A moment bootstrap for the Kondo–Heisenberg model on the frustrated diamond chain at n = 1

Spin-½ electrons move on an infinite one-dimensional lattice with sites A, B and C in each cell. Each site i also has a localized spin ½, labelled i′. Each cell's bonds, with the far end's cell offset in brackets, are of two types:
  α (sides): A–B, A–C, B–A(1), C–A(1), with t = 1
  β (short diagonals): B–C, with t = −1
Coordination numbers are 4 for A, and 3 for B and C.

  H = Σ_bonds [−t T_ij + J′ S_i′·S_j′] + Σ_sites J_K S_i·S_i′,

with T_ij = Σ_σ (c†_iσ c_jσ + h.c.), n_i = n_i↑ + n_i↓ and S_i the spin at i. Here J′ = 0.5 and J_K = 6. There is n = 1 electron per site, and e is the ground-state energy per site. Which families of operators raise the lower bound on e most?

Bounds on e are rounded outwards (lower ones down, upper ones up). Gaps and percentages come from the rounded bounds.

For any operators O_a, the matrix ⟨O_a† O_b⟩ is positive semidefinite. The expectation values (moments) of a ground state averaged over the symmetries of H obey this. So the least energy of all symmetric moments that do, and that have the given density, is a lower bound, which a sum of squares certifies. Sites are named by position, so B1 is site B of cell 1. The equations of motion
  [c↑(A1), H] = −[c↑(B0) + c↑(C0) + c↑(B1) + c↑(C1)] + 3(S(A1′)·σ c(A1))↑,
  [c↑(B0), H] = −[c↑(A0) + c↑(A1)] + c↑(C0) + 3(S(B0′)·σ c(B0))↑
suggest which O to try, with σ the Pauli matrices.

Positive density matrices on single bonds, kept throughout, give e ≥ −5.45701. At that optimum the amplitudes g = ⟨c†_i↑ c_j↑⟩ around the unprimed orbital of site A have Σg² = 4 × 0.284² ≈ 0.323, above Pauli's limit ⟨n↑⟩(1 − ⟨n↑⟩) = 0.500 × 0.500 ≈ 0.250. Operators are taken from windows: those of radius 0 to 3, counted in bonds, around the sites A0 B0 C0 hold 3, 6, 9 and 12 sites. Taking as O every c_i and c†_i in the largest window gives −5.39082. That optimum has Σg² = 4 × 0.210² ≈ 0.176. The orbital is empty, spin up, spin down or doubly occupied with probabilities 0.059, 0.441, 0.441 and 0.059, for which Cauchy–Schwarz allows 0.441(√0.059 + √0.059)² ≈ 0.104, so no state has these moments. Adding b_iσ = (2n_i,−σ − 1)c_iσ and S_i′ c_i gives −4.79989. With windows of radius 0, 1, 2 and 3 this bound is −4.95010, −4.80222, −4.80013 and −4.79989.

Upper bounds come from trial states. Uncorrelated sites, filled at random so as to minimize just the on-site terms, have energy −4.5. A Fermi sea among frozen local spins (hardly any net spin) gives e ≤ −2.26346. Matrix-product states of bond dimension 16, 40 and 100 give e ≤ −4.70793, −4.71074 and −4.71085. A gap is the distance from a lower bound to −4.71085, relative to the energy −4.5 + 4.71085 = 0.21085 gained over the uncorrelated sites.

Each round now tries every remaining family and keeps the best. One-site operators fill the window of radius 1, and the others that of radius 0, which has 3 bonds. Here a pair i, j is a bond; a triple i, j, k is any three connected sites; ñ_i = n_i − 1. Adjoints and all spin components are included, and an index may be primed. A ground state also has ⟨[H, O]⟩ = 0, which is tried for number-conserving O of low degree whose equation needs no new moments. Each entry is the rise of the rounded lower bound, in percent of the distance 0.08904 from −4.79989 to the upper bound, and 0 stands for anything under 0.05.
family | new moments at first | round 1 | round 2 | round 3 | round 4 | round 5 | round 6
{n_i, n_i², S_i S_i′, S_i, c†_i c_j} | 85 | 34.3 | 9.4 | 5.1 | kept | kept | kept
{c_i c_i, c_i c_j} | 14 | 3.2 | 0 | 0 | 0.9 | 0.2 | 0.4
ñ_i c_j | 80 | 10.1 | 2.0 | 1.5 | 2.1 | 1.2 | 1.3
S_i c_j | 218 | 46.1 | kept | kept | kept | kept | kept
c†_i c_j c_j | 83 | 5.0 | 1.7 | 1.8 | 2.7 | 1.5 | 1.6
S_i S_j | 26 | 6.3 | 0 | 0 | 3.8 | kept | kept
ñ_i ñ_j | 2 | 0 | 0 | 0 | 0 | 0 | 0.1
{c†_i b_j, b†_i b_j} | 26 | 0.1 | 0 | 0 | 2.5 | 1.8 | kept
S_i b_j | 230 | 45.7 | 11.2 | kept | kept | kept | kept
c†_i c_j c_k | 114 | 0 | 0.6 | 0.4 | 1.4 | 0.3 | 0.2
ñ_i ñ_j c_k | 70 | 0 | 0 | 0 | 0 | 0 | 0
⟨[H, O]⟩ = 0 | 0 | 0.1 | 0.1 | 0.1 | 0 | 0 | 0.3
Once {n_i, n_i², S_i S_i′, S_i, c†_i c_j} is in, the gain from S_i S_j grows from 0% to 3.8%. Once {n_i, n_i², S_i S_i′, S_i, c†_i c_j} is in, the gain from {c†_i b_j, b†_i b_j} grows from 0% to 2.5%. Most of what S_i b_j offered in round 1 is also supplied by S_i c_j. Most of what {n_i, n_i², S_i S_i′, S_i, c†_i c_j} offered in round 1 is also supplied by S_i c_j.

In the ladder each row adds to those above it. The last columns are some uncertified means at one optimum. Sums and limits use their unrounded values.
added | moments | largest matrix | seconds for this solve alone | lower bound | gap | S_i·S_i′ on A | S_i·S_i′ on B and C | T_ij on α | S_i′·S_j′ on α | T_ij on β | Σg² | its Cauchy–Schwarz limit
bonds only | 88 | 10 | <0.1 | −5.45701 | 354% | −0.544 | −0.544 | 1.137 | −0.358 | −1.137 | 0.323 | 0.158
c_i | 100 | 12 | <0.1 | −5.39082 | 322% | −0.632 | −0.632 | 0.840 | −0.243 | −0.840 | 0.176 | 0.104
{b_i, S_i′ c_i} | 181 | 36 | 0.1 | −4.79989 | 42% | −0.689 | −0.701 | 0.317 | −0.126 | −0.312 | 0.025 | 0.048
S_i c_j | 399 | 48 | 0.2 | −4.75888 | 23% | −0.689 | −0.708 | 0.304 | −0.088 | −0.243 | 0.023 | 0.054
S_i b_j | 638 | 60 | 0.5 | −4.74889 | 18% | −0.693 | −0.709 | 0.290 | −0.079 | −0.251 | 0.021 | 0.052
{n_i, n_i², S_i S_i′, S_i, c†_i c_j} | 708 | 60 | 0.5 | −4.74433 | 16% | −0.694 | −0.710 | 0.288 | −0.069 | −0.242 | 0.021 | 0.052
S_i S_j | 807 | 60 | 0.5 | −4.74097 | 14% | −0.697 | −0.711 | 0.282 | −0.062 | −0.242 | 0.020 | 0.050
{c†_i b_j, b†_i b_j} | 871 | 60 | 0.6 | −4.73941 | 14% | −0.697 | −0.712 | 0.280 | −0.059 | −0.242 | 0.020 | 0.050
c†_i c_j c_j | 952 | 66 | 0.7 | −4.73800 | 13% | −0.698 | −0.711 | 0.278 | −0.060 | −0.242 | 0.019 | 0.049
all the others at once | 1200 | 81 | 2 | −4.73657 | 12% | −0.700 | −0.712 | 0.274 | −0.059 | −0.239 | 0.019 | 0.048

From the bound −4.73800 after round 6, leaving out {b_i, S_i′ c_i} costs 0.04738; c_i costs 0.04714; {n_i, n_i², S_i S_i′, S_i, c†_i c_j} costs 0.00918; S_i c_j costs 0.00651; S_i b_j costs 0.00456; S_i S_j costs 0.00248; {c†_i b_j, b†_i b_j} costs 0.00162; c†_i c_j c_j costs 0.00141.

The gap 0.02572 of the best bound splits among the terms of H by the difference of their uncertified means:
term | coefficient per site | mean in the bound | in the best trial state | part of the gap
S_i·S_i′ on A | 2 | −0.69950 | −0.70464 | −0.010
S_i·S_i′ on B and C | 4 | −0.71216 | −0.71586 | −0.015
T_ij on α bonds | −4/3 | 0.27381 | 0.24385 | 0.040
S_i′·S_j′ on α bonds | 2/3 | −0.05873 | −0.03846 | 0.014
T_ij on β bonds | 1/3 | −0.23930 | −0.24423 | −0.002
S_i′·S_j′ on β bonds | 1/6 | −0.02956 | −0.03569 | −0.001

Result: −4.73657 ≤ e ≤ −4.71085, a gap of 12%.